Stability against breakup of a biexciton with hole masses 5 and 1 and electron mass 3

Four point charges move in continuous three-dimensional space, with H = Σ pᵢ²/2mᵢ + Σᵢ<ⱼ qᵢqⱼ/rᵢⱼ and ħ = 1. Particles 1 to 4 have charges +1, −1, −1, +1 and masses 5, 3, 3, 1. E is the bottom of the spectrum, at zero total momentum, with identical particles symmetric in space. Labels such as 12 name groups of particles. Is there a bound state, and by how much?

All bounds are rounded outwards (lower ones down, upper ones up), with T and the required −V rounded up. Percentages come from the printed numbers and, except the first trial function's, are rounded down.

By the HVZ theorem the continuum starts at the lowest breakup into two fragments. A trial energy proves binding only against lower bounds on those. A fragment with no attraction counts as 0, and a pair with attraction −g/r and ν = 1/mᵢ + 1/mⱼ has −g²/(2ν). Triples are bounded below by a verified local energy (Barta) or by their pairs. Upper bounds come from Gaussians or from their own breakups. Rounded outwards:
12, 13: g = 1, ν = 8/15, energy −0.9375
24, 34: g = 1, ν = 4/3, energy −0.375
123: [−0.98577, −0.97997], at least 4.5% below its pair 12
124, 134: [−0.93901, −0.93750], not shown to be below its pair 12
234: [−0.40201, −0.40026], at least 6.7% below its pair 24

The breakups, up to symmetry, are:
fragments | their charges | energy
12 + 34 | 0, 0 | −1.3125
123 + 4 | −1, +1 | [−0.98577, −0.97997]
124 + 3 | +1, −1 | [−0.93901, −0.93750]
234 + 1 | −1, +1 | [−0.40201, −0.40026]
14 + 23 | +2, −2 | 0
The lowest is 12 + 34.

A first trial function is exp(−Σ aᵢⱼrᵢⱼ²), with a₁₂ = a₁₃ = 0.43, a₂₄ = a₃₄ = 0.068 and the rest zero. Its kinetic energy is (3/2)Σaν ≈ (3/2)(2 × 0.43 × 8/15 + 2 × 0.068 × 4/3) ≈ 0.960. Each ⟨1/r⟩ is √(8/(πΩ)), where Ω is the pair's resistance in a network of conductances aᵢⱼ: Ω₁₂ = Ω₁₃ = 2.167, Ω₁₄ = 8.516, Ω₂₃ = 4.016, Ω₂₄ = Ω₃₄ = 8.357. The potential energy is −2 × 1.084 + 0.5468 + 0.7963 − 2 × 0.5520 ≈ −1.929. The total, about −0.969, is 26% short of −1.31250.

Sums of such Gaussians, symmetrized and with every aᵢⱼ locally optimized as a random search adds terms, under a growing cap on their widths, give in ball arithmetic the upper bounds U. Margins are relative, and rounded down.
Gaussians | U | margin below −1.31250 | seconds
1 | −1.129 | −14.0% | 0.02
3 | −1.284 | −2.18% | 0.06
8 | −1.334 | 1.63% | 0.2
20 | −1.35478 | 3.22% | 0.8
60 | −1.35893 | 3.53% | 2.2
200 | −1.35927 | 3.56% | 14

U first passes −1.31250 with eight Gaussians. The system is bound, by at least 0.0467. A separate splitting of H into triples gives E ≥ −1.5275, so the binding energy is at most 0.215.

In the last trial state (⟨1/r⟩ is rounded so as to raise the energy, and ⟨r⟩ is uncertified):
pairs | qᵢqⱼ | ⟨1/r⟩ | ⟨r⟩ | ⟨r⟩ of the pair alone
12, 13 | −1 | 1.2980 | 1.40 | 0.800
14 | +1 | 0.50809 | 2.63 | –
23 | +1 | 0.62566 | 2.14 | –
24, 34 | −1 | 0.62806 | 2.35 | 2.00
Its potential energy is thus V ≤ −2.7183, and its kinetic energy is found to be T ≤ 1.8330/m₁ + 1.0619/m₂ + 1.0619/m₃ + 0.28482/m₄. For other masses the same state, best dilated, gives E ≤ −V²/(4T). That proves binding if it's below each breakup whose fragments don't have opposite charges, since a 1/r tail binds any that do. For example:
change | T | E ≤ | those breakups ≥ | verdict
m₁ × 0.8 | 1.4511 | −1.2730 | −1.2322 (12 + 34) | bound
m₁ × 1.25 | 1.2861 | −1.4363 | −1.3886 (12 + 34) | bound
m₂ × 0.8 | 1.4479 | −1.2758 | −1.2905 (13 + 24) | undecided
m₂ × 1.25 | 1.2886 | −1.4335 | −1.4465 (12 + 34) | undecided
m₄ × 0.8 | 1.4306 | −1.2912 | −1.2533 (12 + 34) | bound
m₄ × 1.25 | 1.3024 | −1.4183 | −1.3787 (12 + 34) | bound
m₂ and m₃ × 0.8 | 1.5364 | −1.2023 | −1.1638 (12 + 34) | bound
m₂ and m₃ × 1.25 | 1.2178 | −1.5169 | −1.4662 (12 + 34) | bound
At the original masses it's enough that −V ≥ 2.6715 > √(4 × 1.3594 × 1.31250). The repulsions add up to at most 1.134 and can only raise thresholds, so they could all be 4.1% stronger.

Suppose that only one level of the trial state's symmetry lay below ρ = −1.31250, which isn't proved. With the state's variance of 0.0391 and ρ − U ≥ 0.0467, Temple's inequality would give E ≥ −1.359279 − 0.0391/0.0467 ≥ −2.197, no better than −1.5275. A further calculation, which weights the residual by the inverse kinetic energy (Lehmann and Goerisch), would give −1.360043. Without the hypothesis, this shows only that some level lies between that value and ρ.